Handy–Bessis bounds for the potential −6r + r⁴ (four dimensions, ℓ = 0)

A particle in four dimensions has H = p² + V(r), with V = −6r + r⁴ and ħ = 2m = 1. Its angular momentum is ℓ = 0. Bound the lowest level of this sector, E₀.

Bounds, including derived ones, are rounded outwards (lower ones down, upper ones up). Widths and widening factors come from the printed numbers.

The reduced radial function u obeys −u″ + Uu = Eu, with U = 0.75r⁻² − 6r + r⁴, and vanishes at the origin like r^(3/2). The lowest state has no node, so μₜ = ∫rᵗ Gu dr, with G = r^(3/2), are the moments of a positive measure. For a test function Gh, (H − E)Gh = GR with
  R = −h″ − 3r⁻¹h′ + (r⁴ − 6r − E)h.
At E = E₀, ∫GRu dr = 0. Taking h = rᵗ gives
  μₜ₊₄ − 6μₜ₊₁ − Eμₜ − t(t + 2)μₜ₋₂ = 0
With μ₀ = 1, in terms of E, μ₁, μ₋₁, μ₂ and μ₃,
  μ₄ = E + 6μ₁
  μ₅ = Eμ₁ + 3μ₋₁ + 6μ₂
  μ₆ = 8 + Eμ₂ + 6μ₃
  μ₇ = 6E + 51μ₁ + Eμ₃

Their Hankel matrix must be positive, also when weighted by r⁻¹. For instance,
  μ₂μ₄ − μ₃² = Eμ₂ + 6μ₁μ₂ − μ₃² ≥ 0
  μ₃μ₅ − μ₄² = −E² − 12Eμ₁ − 36μ₁² + Eμ₁μ₃ + 6μ₂μ₃ + 3μ₃μ₋₁ ≥ 0
Where that fails, some h has R > 0, which the integral above forbids at E₀. At E = −3,
  h = r² − 5r + 6.5
  h′ = 2r − 5
  h″ = 2
  R = r⁶ − 5r⁵ + 6.5r⁴ − 6r³ + 33r² − 54r + 11.5 + 15r⁻¹
R is positive for r > 0, with minimum 0.25 at r ≈ 1.28. As h > 0 too, the local energy E + R/h exceeds E, and E₀ > −3 (Barta).
At E = 0,
  h = r⁴ − 7.6r³ + 20r² − 19.6r + 3.8
  h′ = 4r³ − 22.8r² + 40r − 19.6
  h″ = 12r² − 45.6r + 40
  R = r⁸ − 7.6r⁷ + 20r⁶ − 25.6r⁵ + 49.4r⁴ − 120r³ + 93.6r² + 91.2r − 160 + 58.8r⁻¹
R is positive for r > 0, with minimum 0.26 at r ≈ 1.79. Here h changes sign at r ≈ 0.253 and 2.23. Kept only where h < 0, so that hR < 0, the test function is a trial state of energy below E, so E₀ < 0.
The table has the best bounds found as more moments are used, each with an exactly checked h. Diagonalization guides the search for E. The interval's width is relative to the first excitation energy in this sector, E₁ − E₀ ≈ 7.65.

moments up to | matrix size | E₀ | width | seconds
r⁴ | 3 | ≥ −5.2 | — | 0.05
r⁶ | 4 | ≥ −2.6 | — | 0.06
r⁸ | 5 | [−2.2, −0.3] | 0.25 | 0.08
r¹⁰ | 6 | [−1.34, −0.67] | 0.088 | 0.1
r¹² | 7 | [−1.29, −1.135] | 0.020 | 0.09
r¹⁴ | 8 | [−1.183, −1.143] | 0.0052 | 0.1
r¹⁶ | 9 | [−1.182, −1.1722] | 0.0013 | 0.1
r²⁰ | 11 | [−1.17428, −1.17385] | 5.6×10⁻⁵ | 0.2
r²⁴ | 13 | [−1.173941, −1.1739232] | 2.3×10⁻⁶ | 0.3
r²⁸ | 15 | [−1.1739270, −1.17392626] | 9.7×10⁻⁸ | 0.5

With moments up to r¹⁰: leaving out the matrix weighted by r⁻¹ widens the interval to [−2.0, 18.7], by a factor of 31. Any positive factor may multiply both the measure and the test function, which changes the recursion. With moments up to r¹⁰, and factors scaled to the diagonalized state's size:

factor | E₀ | width
exp(−0.7r) | [−1.54, −0.93] | 0.080
exp(−2r) | [−1.43, −0.77] | 0.086
exp(−4r) | [−1.8, −0.89] | 0.12
exp(−0.3r²) | [−1.37, −1.11] | 0.034
exp(−0.7r²) | [−1.200, −1.08] | 0.016
exp(−2r²) | [−5.9, −0.2] | 0.75

With the factor exp(−0.7r²),
  R = −h″ + (2.8r − 3r⁻¹)h′ + (r⁴ − 1.96r² − 6r + 5.6 − E)h
  μₜ₊₄ − 1.96μₜ₊₂ − 6μₜ₊₁ + [2.8(t + 2) − E]μₜ − t(t + 2)μₜ₋₂ = 0
At E = −1.21,
  h = r⁶ − 5r⁵ + 8r⁴ − 8r³ + 9.3r² − 0.7r + 8.17
  h′ = 6r⁵ − 25r⁴ + 32r³ − 24r² + 18.6r − 0.7
  h″ = 30r⁴ − 100r³ + 96r² − 48r + 18.6
  R = r¹⁰ − 5r⁹ + 6.04r⁸ − 4.2r⁷ + 47.23r⁶ − 137.07r⁵ + 134.022r⁴ − 1.108r³ − 88.4002r² + 64.253r − 18.7623 + 2.1r⁻¹
R is positive for r > 0, with minimum 0.043 at r ≈ 0.732. Also h > 0, so E₀ > −1.21.
At E = −1.04,
  h = r⁶ − 13r⁵ + 57r⁴ − 90r³ + 54r² − 35r − 28
  h′ = 6r⁵ − 65r⁴ + 228r³ − 270r² + 108r − 35
  h″ = 30r⁴ − 260r³ + 684r² − 540r + 108
  R = r¹⁰ − 13r⁹ + 55.04r⁸ − 70.52r⁷ + 43.72r⁶ − 468.92r⁵ + 1375.04r⁴ − 1154r³ − 442.16r² + 1187.6r − 617.92 + 105r⁻¹
R is positive for r > 0, with minimum 0.72 at r ≈ 1.05. Here h changes sign at r ≈ 2.39, so E₀ < −1.04.

moments up to | E₀ with this factor | width | seconds
r⁴ | ≥ −2.9 | — | 0.04
r⁶ | [−2.4, 0.2] | 0.34 | 0.06
r⁸ | [−1.51, −0.93] | 0.076 | 0.06
r¹⁰ | [−1.200, −1.08] | 0.016 | 0.08
r¹² | [−1.192, −1.1709] | 0.0028 | 0.1
r¹⁴ | [−1.1745, −1.1709] | 4.7×10⁻⁴ | 0.1
r¹⁶ | [−1.17434, −1.17377] | 7.5×10⁻⁵ | 0.2
r²⁰ | [−1.173932, −1.173918] | 1.8×10⁻⁶ | 0.3
r²⁴ | [−1.17392649, −1.17392614] | 4.6×10⁻⁸ | 0.4

Together, these bounds put E₀ in [−1.17392649, −1.17392626].

Let E* be the lowest level for ℓ = 1. With test functions r^(5/2) exp(−0.7r²) h,
  R = −h″ + (2.8r − 5r⁻¹)h′ + (r⁴ − 1.96r² − 6r + 8.4 − E)h
  μₜ₊₄ − 1.96μₜ₊₂ − 6μₜ₊₁ + [2.8(t + 3) − E]μₜ − t(t + 4)μₜ₋₂ = 0
  μ₄ = −8.4 + E + 6μ₁ + 1.96μ₂
  μ₅ = −11.2μ₁ + Eμ₁ + 5μ₋₁ + 6μ₂ + 1.96μ₃
  μ₆ = (−2790 + 1225E + 7350μ₁ − 6349μ₂ + 625Eμ₂ + 3750μ₃)/625
At E = 1.1,
  h = r⁴ − 6r³ + 11r² − 7r + 4.7
  h′ = 4r³ − 18r² + 22r − 7
  h″ = 12r² − 36r + 22
  R = r⁸ − 6r⁷ + 9.04r⁶ − 1.24r⁵ + 37.64r⁴ − 146.48r³ + 142.688r² + 27.1r − 97.69 + 35r⁻¹
R is positive for r > 0, with minimum 0.074 at r ≈ 1.60. Also h > 0, so E* > 1.1.
At E = 2,
  h = r⁴ + 100r³ − 170r² − 50r − 220
  h′ = 4r³ + 300r² − 340r − 50
  h″ = 12r² + 600r − 340
  R = r⁸ + 100r⁷ − 171.96r⁶ − 252r⁵ − 469.2r⁴ + 2598r³ − 1340.8r² − 1240r + 632 + 250r⁻¹
R is positive for r > 0, with minimum 37 at r ≈ 1.84. Here h changes sign at r ≈ 2.29, so E* < 2.
Moments up to r²⁴ put E* in [1.34998567, 1.34998592], and E* − E₀ in [2.52391193, 2.52391241].